Boundary terms in a cluster bound for the Hubbard model on a chain with triangles, four-rings and four sites per cell at n = 1

Spin-½ electrons move on an infinite one-dimensional lattice with sites A, B, C and D in each cell. Each cell's bonds, with the far end's cell offset in brackets, are of five types:
  α: A–B, A–D
  β: A–C
  γ: B–C, C–D
  δ: A–A(1)
  ζ: D–B(1)
Coordination numbers are 5 for A, and 3 for B, C and D.

  H = −Σ_bonds t T_ij + Σ_sites U d_i,

with T_ij = Σ_σ (c†_iσ c_jσ + h.c.), n_i = n_i↑ + n_i↓ and d_i = n_i↑ n_i↓. Here t = 1 and U = 6. There is n = 1 electron per site, and e is the ground-state energy per site.

Take the cluster A0 B0 C0 D0 A1 B1, with sites numbered 1 to 6 in that order. Sites are named by position, so B1 is site B of cell 1. Which equalities between the means of equivalent operators raise its lower bound on e most, once the weights of H's own terms are optimized?

Bounds are rounded outwards (lower ones down, upper ones up). Gaps and percentages come from the printed numbers.

Averaging a ground state over the lattice's symmetries keeps its energy and gives equivalent terms equal means. The equivalent sites are B ~ D. So if a cluster operator h has the same total coefficient, for each type of term, as one cell of H − μ Σ n_i, then 4e − 4μ = ⟨h⟩, which is at least the lowest level λ of h over all sectors of particle number and Sᶻ. Each bound has its own best μ, and a cluster's means refer to a mixture of the lowest states of h with the right density. The cluster has the bonds α 12 14 56, β 13, γ 23 34, δ 15, ζ 46. Equal weights give
  h = −(2/3)(T_12 + T_14 + T_56) − (T_13 + T_15 + T_23 + T_34 + T_46) + 3(d_1 + d_5) + 4(d_2 + d_4 + d_6) + 6 d_3 − μ[0.5(n_1 + n_5) + (2/3)(n_2 + n_4 + n_6) + n_3],
and e ≥ −0.8086 at μ ≈ 4.29. The largest sector has 400 states. Some of the means that should agree are (uncertified)
  d_1 0.125, d_5 0.142;
  d_2 0.051, d_4 0.092, d_6 0.076;
  T_12 0.409, T_14 0.115, T_56 0.313;
  T_23 1.128, T_34 0.691;
  n_1 1.012, n_5 1.059;
  n_2 0.947, n_4 0.997, n_6 0.999.
The optimized weights, at μ = 3.42, round to
  h = −0.3 T_12 − 1.21 T_14 − 0.49 T_56 − T_13 − 0.61 T_23 − 1.39 T_34 − T_15 − T_46 + 4.19 d_1 + 1.81 d_5 + 1.02 d_2 + 9.79 d_4 + 1.19 d_6 + 6 d_3 − 2.5 n_1 − 0.92 n_5 − 1.02 n_2 − 4.99 n_4 − 0.83 n_6 − 3.42 n_3.
With 0, 1, 2, … electrons the lowest levels are about 0.00, −6.59, −11.47, −13.36, −14.77, −15.90, −16.677, −16.678, −16.42, −14.97, −12.51, −9.14, −3.36. The proved minimum gives e ≥ [−16.6776 + 3.42 × 4]/4 = −0.7494. A separate certificate, not shown, has less rounded coefficients, and its own minimum over all particle numbers gives −0.7493.

Upper bounds come from trial states. Uncorrelated sites, filled at random so as to minimize just the on-site terms, have energy 0. A Hartree–Fock state in a doubled cell (local spins up to 0.45, hardly any net spin) gives e ≤ −0.4670. Matrix-product states of bond dimension 16, 40 and 100 give e ≤ −0.5322, −0.5460 and −0.5488. A gap is the distance from a lower bound to −0.5488, relative to the energy 0.5488 gained over the uncorrelated sites.

If operators F and G are equivalent in the lattice, a multiple of F − G may be added to h, and the best one forces ⟨F⟩ = ⟨G⟩. We write S_i for the spin at i, X_ij = Σ_σ (c†_iσ c_jσ + h.c.) n_i,−σ, Y_ij = Σ_σ (c†_iσ c_jσ + h.c.)(n_i,−σ − n_j,−σ)² and S_ij = ½ c†_i σ c_j + h.c. (σ being the Pauli matrices). For the five types of operator whose means disagree most, among simple ones on up to three orbitals, imposing just the most violated relation gives
  T_16 − T_45, with mean 0.119: e ≥ −0.7480;
  n_4 T_16 − n_6 T_45, with mean 0.116: e ≥ −0.7481;
  n_5 T_16 − n_1 T_45, with mean 0.114: e ≥ −0.7483;
  X_16 − X_54, with mean 0.087: e ≥ −0.7473;
  S_5·S_14 − S_1·S_56, with mean 0.077: e ≥ −0.7476.
Each step below makes such trials and keeps the best, reoptimizing all coefficients. An arrow is a translation, and ~ another symmetry.
step | F | G | their sites | ⟨F⟩, ⟨G⟩ before | both after | lower bound | its rise as a share of the starting gap
1 | X_16 | X_54 | A0 B1 ~ A1 D0 | 0.043, −0.044 | −0.008 | −0.7473 | 1.0%
2 | Y_56 | Y_12 | A1 B1 → A0 B0 | 0.291, 0.211 | 0.232 | −0.7409 | 3.2%
3 | S_3·S_14 | S_3·S_12 | C0 A0 D0 ~ C0 A0 B0 | −0.081, −0.130 | −0.095 | −0.7394 | 0.7%
4 | S_6·S_45 | S_4·S_16 | B1 D0 A1 ~ D0 A0 B1 | 0.037, 0.010 | 0.025 | −0.7387 | 0.3%
5 | Y_14 | Y_12 | A0 D0 ~ A0 B0 | 0.250, 0.222 | 0.235 | −0.7378 | 0.4%
6 | Y_23 | Y_34 | B0 C0 ~ C0 D0 | 0.772, 0.753 | 0.755 | −0.7365 | 0.6%
7 | X_41 | X_65 | D0 A0 ~ B1 A1 | 0.132, 0.101 | 0.129 | −0.7360 | 0.2%
8 | S_4·S_12 | S_2·S_14 | D0 A0 B0 ~ B0 A0 D0 | 0.036, 0.014 | 0.025 | −0.7349 | 0.5%
9 | S_4·S_56 | S_6·S_14 | D0 A1 B1 ~ B1 A0 D0 | 0.039, 0.014 | 0.020 | −0.7343 | 0.3%

At step 6 the largest mismatch, 0.028 between X_41 and X_65, would have gained 0.0004, against 0.0013 for the one kept.

Optimizing the weights of H's terms imposes 9 relations and gives −0.7493. Whole families, with P_ij = c†_i↑ c†_i↓ c_j↓ c_j↑ + h.c. and R_kij = c†_k↑ c†_k↓ (c_i↓ c_j↑ + c_j↓ c_i↑) + h.c., add to that:
family | more relations | lower bound | share of that gap closed
+ S_k·S_ij | 11 | −0.7412 | 4.0%
+ Y_ij | 4 | −0.7416 | 3.8%
+ X_ij | 11 | −0.7437 | 2.8%
+ n_k S_i·S_j | 11 | −0.7458 | 1.7%
+ d_k T_ij | 11 | −0.7470 | 1.1%
+ S_i·S_j | 4 | −0.7474 | 0.9%
+ d_k S_i·S_j | 11 | −0.7474 | 0.9%
+ n_k T_ij | 11 | −0.7475 | 0.9%
+ R_kij | 11 | −0.7475 | 0.9%
+ n_i d_j | 11 | −0.7479 | 0.7%
+ T_ij | 1 | −0.7480 | 0.6%
+ P_ij | 4 | −0.7480 | 0.6%
+ n_i n_j | 4 | −0.7485 | 0.4%
+ n_k n_i n_j | 3 | −0.7489 | 0.2%
+ d_i d_j | 4 | −0.7492 | 0.05%
+ the families on up to two orbitals together | 43 | −0.7325 | 8.4%
+ the families on up to three orbitals together | 112 | −0.7255 | 12%
The first eight families' largest mismatches at the optimized weights are S_5·S_14 0.082 against S_1·S_56 0.005; Y_56 0.296 against Y_12 0.219; X_16 0.043 against X_54 −0.044; n_5 S_1·S_6 0.076 against n_1 S_4·S_5 0.045; d_5 T_14 0.054 against d_1 T_56 0.027; S_1·S_6 0.075 against S_4·S_5 0.051; d_5 S_1·S_6 0.0003 against d_1 S_4·S_5 −0.005; n_4 T_16 −0.098 against n_6 T_45 −0.214.
The last row took 30 s from a warm start, and the nine chosen relations reach 63% of its gain over their starting point.

The gap 0.1767 of the best bound splits among the terms of H by the difference of their uncertified means:
term | coefficient per site | mean in the bound | in the best trial state | part of the gap
d_i on A | 1.5 | 0.14143 | 0.10783 | −0.0504
d_i on B and D | 3 | 0.07268 | 0.05914 | −0.0406
d_i on C | 1.5 | 0.08055 | 0.06210 | −0.0277
T_ij on α bonds | −0.5 | 0.28780 | 0.46377 | −0.0880
T_ij on β bonds | −0.25 | 0.33150 | 0.17080 | 0.0402
T_ij on γ bonds | −0.5 | 0.90734 | 0.74371 | 0.0818
T_ij on δ bonds | −0.25 | 1.49971 | 0.68241 | 0.2043
T_ij on ζ bonds | −0.25 | 0.88455 | 0.65657 | 0.0570
These approximate parts add up to 0.1766.

Result: −0.7255 ≤ e ≤ −0.5488, a gap of 32%. The lower bound comes from adding the families on up to three orbitals together, by a separate certificate that is not shown. The best mean-field energy found, −0.4670, is too high by 0.0818 to 0.2585.